Be₂⁷⁺ at a bond length of 8, lowest δg state: a moment bootstrap for the energy, and which identities to add

An electron moves around two fixed nuclei on the z axis: A, of charge 4, at z = −4, and B, of charge 4, at z = 4. Its distances are a from A and b from B. E is the lowest level with angular momentum 2 about the z axis. In atomic units, without the constant Coulomb energy between A and B,
  H = −∇²/2 + V, with V = −4/a − 4/b.
A large variational calculation gives E ≈ −1.385980 (computed), and the continuum for this symmetry starts at 0. The task is to prove a lower bound without a basis set.

The configurations are |a − b| ≤ 8 ≤ a + b. Let c = (a² + b² − 64)/(2ab), the cosine of the angle between the directions to A and B. The lowest state is unique and has no nodes beyond those that its symmetry forces, so it is χ times a function of a and b that is symmetric in a and b, where χ = (x + iy)². As ∇²χ = 0, ∇²(χf) = χΔf, where Δf = ∇²f + 2∇χ·∇f/χ. Then
  |∇a|² = 1, |∇b|² = 1, ∇a·∇b = c, Δa = 6/a, Δb = 6/b.

Let ψ be the lowest state, ⟨X⟩ the mean of X with weight |ψ|², and g = ∇ ln(ψ/χ). For any function f, ⟨f(H − E)⟩ = 0, which after integrating by parts reads
  ⟨f|g|²/2 + f(V − E) − Δf/4⟩ = 0.
For any vector field Y, integrating by parts gives
  ⟨Y·g + div Y/2⟩ = 0,
where div includes the weight |χ|², so that div(h∇v) = ∇h·∇v + hΔv. Here Y and ∇f must stay bounded near the charges, have no jumps, and grow at most like a power, so that no boundary term is left. The bootstrap keeps a few of these identities, forgets that they come from a wave function, and allows any probability distribution of the configuration and of g that satisfies them. The bound is the lowest energy of any allowed distribution. An identity that this distribution already satisfies can't improve it alone. One that it violates may not either, if other distributions tie with it. To prove a bound, add the identities with multipliers, so that f and Y become sums. Completing the square in g gives
  ⟨f(V − E) − Δf/4 + div Y/2 − |Y|²/(2f)⟩ ≤ 0, provided that f ≥ 0.
So if the function in these brackets is nowhere negative with E₀ in place of E, then (E − E₀)⟨f⟩ ≥ 0, and E ≥ E₀. “Proved” means that this was verified rigorously for all configurations by Bernstein subdivision. Proved bounds are rounded down, and the gaps and their percentages come from the bounds and E as printed. Limits are for ε → 0⁺, and a vanishing probability can still add to a mean that is large there. The distributions are rounded, so they meet even the kept identities only to within about 3% of their terms.

Each round scans a list of 16 simple identities for single additions, taking each f with its matching Y. It also looks for groups, by adding all the identities up to some degree and, if they gain, dropping the least useful in turn. It sets aside additions that gain too little, are numerically doubtful, or would bring more than 6 new identities or 17 in all. Of the rest it keeps the one with the largest estimate of ln(old gap/new gap)/(n + 1), even if another has a better bound. Here n is the number of identities added, and the gap is to the computed E. Any other additions shown are picked afterwards, and only if their bounds are worse and don't nearly tie. The tests on the distributions also come afterwards, and play no part in the choice.

Start with (1) and (2):
  (1) f = 1: ⟨|g|²⟩/2 − 4⟨1/a⟩ − 4⟨1/b⟩ − E = 0.
  (2) Y = ∇a + ∇b: ⟨∇a·g⟩ + ⟨∇b·g⟩ + 3⟨1/a⟩ + 3⟨1/b⟩ = 0.
With f = 1 and Y = 1.34∇a + 1.34∇b, E ≥ −3.6 is proved, which leaves a gap of 2.2 to the computed E.
The allowed distribution with the lowest energy is about this one (computed), which no wave function has:
  probability 1 at a = 10, b = 2 (on the axis, on the side of B), with g = −1.34∇a − 1.34∇b
  probability 1.2ε at a = 8 + ε, b = ε (at B), with g = −1.34∇a − 1.34∇b

Round 1. Some of the candidate identities, tested on this distribution with E = −3.6:
  (3) f = a³ + b³: ⟨(a³ + b³)|g|²⟩/2 − 6⟨a⟩ − 6⟨b⟩ − 4⟨a³/b⟩ − 4⟨a²⟩ − 4⟨b³/a⟩ − 4⟨b²⟩ − E⟨a³ + b³⟩ = 0.
    Here the left side is 3620 − 60 − 10 − 4460 − 400 − 3 − 20 + 3630 ≈ 2300.
  (4) Y = a³∇b + b³∇a: ⟨b³∇a·g⟩ + ⟨a³∇b·g⟩ + 3⟨a³/b⟩ + 3⟨b³/a⟩ + 3⟨a²c⟩/2 + 3⟨b²c⟩/2 = 0.
    Here the left side is −20 − 2680 + 3340 + 2 + 150 + 6 ≈ 800.
  (5) Y = a³∇a + b³∇b: ⟨a³∇a·g⟩ + ⟨b³∇b·g⟩ + 9⟨a²⟩/2 + 9⟨b²⟩/2 = 0.
    Here the left side is −2680 − 20 + 450 + 20 ≈ −2230.
  (6) f = ab: ⟨ab|g|²⟩/2 − 3⟨a/b⟩/2 − 3⟨b/a⟩/2 − 4⟨a⟩ − 4⟨b⟩ − ⟨c⟩/2 − E⟨ab⟩ = 0.
    Here the left side is 71.8 − 21.9 − 0.3 − 40.0 − 8.0 − 0.5 + 72.0 ≈ 73.1.
  (7) Y = ab∇a + ab∇b: ⟨ab∇a·g⟩ + ⟨ab∇b·g⟩ + ⟨a(7 + c)⟩/2 + ⟨b(7 + c)⟩/2 = 0.
    Here the left side is −53.6 − 53.6 + 40.0 + 8.0 ≈ −59.2.
  (8) f = a²b + ab²: ⟨(a²b + ab²)|g|²⟩/2 − 3⟨a²/b⟩/2 − 7⟨a⟩/2 − 3⟨b²/a⟩/2 − 7⟨b⟩/2 − 4⟨a²⟩ − 8⟨ab⟩ − ⟨ac⟩ − 4⟨b²⟩ − ⟨bc⟩ − E⟨a²b + ab²⟩ = 0.
    Here the left side is 862 − 190 − 35 − 0.6 − 7 − 400 − 160 − 10 − 16 − 2 + 864 ≈ 905.
  (9) Y = a²b∇b + ab²∇a: ⟨ab²∇a·g⟩ + ⟨a²b∇b·g⟩ + 7⟨a²⟩/2 + 7⟨b²⟩/2 + 2⟨abc⟩ = 0.
    Here the left side is −107 − 536 + 350 + 14 + 40 ≈ −239.
  (10) Y = a²b∇a + ab²∇b: ⟨a²b∇a·g⟩ + ⟨ab²∇b·g⟩ + 8⟨ab⟩ + ⟨a²c⟩/2 + ⟨b²c⟩/2 = 0.
    Here the left side is −536 − 107 + 160 + 50 + 2 ≈ −431.
  (11) f = a + b: ⟨(a + b)|g|²⟩/2 − 3⟨1/a⟩/2 − 3⟨1/b⟩/2 − 8 − 4⟨a/b⟩ − 4⟨b/a⟩ − E⟨a + b⟩ = 0.
    Here the left side is 43.1 − 0.2 − 2.6 − 8.0 − 58.4 − 0.8 + 43.2 ≈ 16.3.
  (12) Y = a∇b + b∇a: ⟨b∇a·g⟩ + ⟨a∇b·g⟩ + 3⟨a/b⟩ + 3⟨b/a⟩ + ⟨c⟩ = 0.
    Here the left side is −5.4 − 26.8 + 43.8 + 0.6 + 1.0 ≈ 13.2.
  (13) Y = a∇a + b∇b: ⟨a∇a·g⟩ + ⟨b∇b·g⟩ + 7 = 0.
    Here the left side is −26.8 − 5.4 + 7.0 ≈ −25.2.
Adding identities to those kept so far would give (computed):
  (3), (4) and (5): E ≥ −1.41
  (6) and (7): no gain (meaning under about 1% of what is left to gain)
  (8), (9) and (10): E ≥ −1.61
  (11), (12) and (13): E ≥ −1.45
Keep (3), (4) and (5). Leaving one of them out would give, for example (computed):
  (3) and (5) alone: E ≥ −2.05
With f = 1 + 0.0094a³ + 0.0094b³ and Y = (0.74 + 0.0017a³ + 0.0137b³)∇a + (0.74 + 0.0137a³ + 0.0017b³)∇b, E ≥ −1.412 is proved, which leaves a gap of 0.026.
The allowed distribution with the lowest energy is about this one (computed), which no wave function has:
  probability 0.94 at a = 7.69, b = 2.43 (on the side of B), with g = −0.32∇a − 1.29∇b
  probability 0.06 at a = 11.3, b = 3.3 (on the axis, on the side of B), with g = −0.25∇a − 1.38∇b
  probability 0.052ε at a = 8 + ε, b = ε (at B), with g = −0.28∇a − 1.33∇b

Round 2. Some of the candidate identities, tested on this distribution with E = −1.412:
  (12) as above.
    Here the left side is −1.1 − 10.5 + 10.8 + 0.9 + 0.09 ≈ 0.2.
  (8) as above.
    Here the left side is 202 − 43 − 28 − 1 − 9 − 253 − 158 − 0.9 − 25 − 0.3 + 297 ≈ −19.
  (9) as above.
    Here the left side is −27 − 217 + 221 + 22 + 5 ≈ 4.
  (10) as above.
    Here the left side is −89 − 67 + 158 + 5 + 0.4 ≈ 7.
  (14) f = a² + b²: ⟨(a² + b²)|g|²⟩/2 − 7 − 4⟨a²/b⟩ − 4⟨a⟩ − 4⟨b²/a⟩ − 4⟨b⟩ − E⟨a² + b²⟩ = 0.
    Here the left side is 66 − 7 − 114 − 32 − 3 − 10 + 98 ≈ −2.
  (15) Y = a²∇b + b²∇a: ⟨b²∇a·g⟩ + ⟨a²∇b·g⟩ + 3⟨a²/b⟩ + 3⟨b²/a⟩ + ⟨ac⟩ + ⟨bc⟩ = 0.
    Here the left side is −3.0 − 84.7 + 85.6 + 2.3 + 0.9 + 0.3 ≈ 1.4.
  (16) Y = a²∇a + b²∇b: ⟨a²∇a·g⟩ + ⟨b²∇b·g⟩ + 4⟨a⟩ + 4⟨b⟩ = 0.
    Here the left side is −32.3 − 8.3 + 31.6 + 9.9 ≈ 0.9.
  (11) as above.
    Here the left side is 9.7 − 0.2 − 0.7 − 8.0 − 14.4 − 1.3 + 14.7 ≈ −0.2.
  (13) as above.
    Here the left side is −3.68 − 3.29 + 7.00 ≈ 0.03.
Adding identities to those kept so far would give (computed):
  (12): E ≥ −1.4095
  (8), (9) and (10): E ≥ −1.4035
  (14), (15) and (16): E ≥ −1.4081
  (11), (12) and (13): E ≥ −1.4074
Keep (8), (9) and (10). Leaving one of them out would give, for example (computed):
  (8) and (10) alone: E ≥ −1.4111
  (8) and (9) alone: E ≥ −1.4046
With f = 1 + 0.00813a³ − 0.005a²b − 0.005ab² + 0.00813b³ and Y = (0.684 + 0.0012a³ + 0.002a²b − 0.01ab² + 0.012b³)∇a + (0.684 + 0.012a³ − 0.01a²b + 0.002ab² + 0.0012b³)∇b, E ≥ −1.4038 is proved, which leaves a gap of 0.018.
The allowed distribution with the lowest energy is about this one (computed), which no wave function has:
  probability 0.754 at a = 7.73, b = 3.13 (on the side of B), with g = −0.33∇a − 1.23∇b
  probability 0.16 at a = 7.4, b = 1 (on the side of B), with g = −0.31∇a − 1.26∇b
  probability 0.086 at a = 10.3, b = 2.3 (on the axis, on the side of B), with g = −0.25∇a − 1.35∇b

Round 3. Some of the candidate identities, tested on this distribution with E = −1.4038:
  (13) as above.
    Here the left side is −3.70 − 3.48 + 7.00 ≈ −0.18.
  (7) as above.
    Here the left side is −11.4 − 27.7 + 28.1 + 9.7 ≈ −1.3.
  (14) as above.
    Here the left side is 63 − 7 − 108 − 32 − 4 − 11 + 100 ≈ 1.
  (15) as above.
    Here the left side is −4.1 − 81.2 + 81.4 + 3.1 + 0.9 + 0.4 ≈ 0.5.
  (6) as above.
    Here the left side is 19.0 − 5.1 − 0.5 − 31.6 − 10.9 − 0.04 + 30.1 ≈ 1.0.
  (12) as above.
    Here the left side is −1.4 − 10.1 + 10.3 + 1.0 + 0.08 ≈ −0.1.
  (11) as above.
    Here the left side is 9.2 − 0.2 − 0.7 − 8.0 − 13.7 − 1.4 + 14.9 ≈ 0.1.
Adding identities to those kept so far would give (computed):
  (13): E ≥ −1.4031
  (7): E ≥ −1.4032
  (12): no gain
  (6), (7), (14) and (15): E ≥ −1.3977
  (11), (12) and (13): E ≥ −1.4016
Keep (6), (7), (14) and (15). Leaving one of them out would give, for example (computed):
  (6), (14) and (15) alone: E ≥ −1.4006
  (7), (14) and (15) alone: E ≥ −1.4004
With f = 1 + 0.014a² − 0.05ab + 0.014b² + 0.001255a³ + 0.00009a²b + 0.00009ab² + 0.001255b³ and Y = (0.5315 − 0.04ab + 0.033b² + 0.0001a³ + 0.0036a²b − 0.0034ab² + 0.00107b³)∇a + (0.5315 + 0.033a² − 0.04ab + 0.00107a³ − 0.0034a²b + 0.0036ab² + 0.0001b³)∇b, E ≥ −1.3981 is proved, which leaves a gap of 0.012.
One more round was tried, but did not end in a better proved bound.

With 12 identities, the gap is 0.55% of the first one, and 0.87% of the binding energy.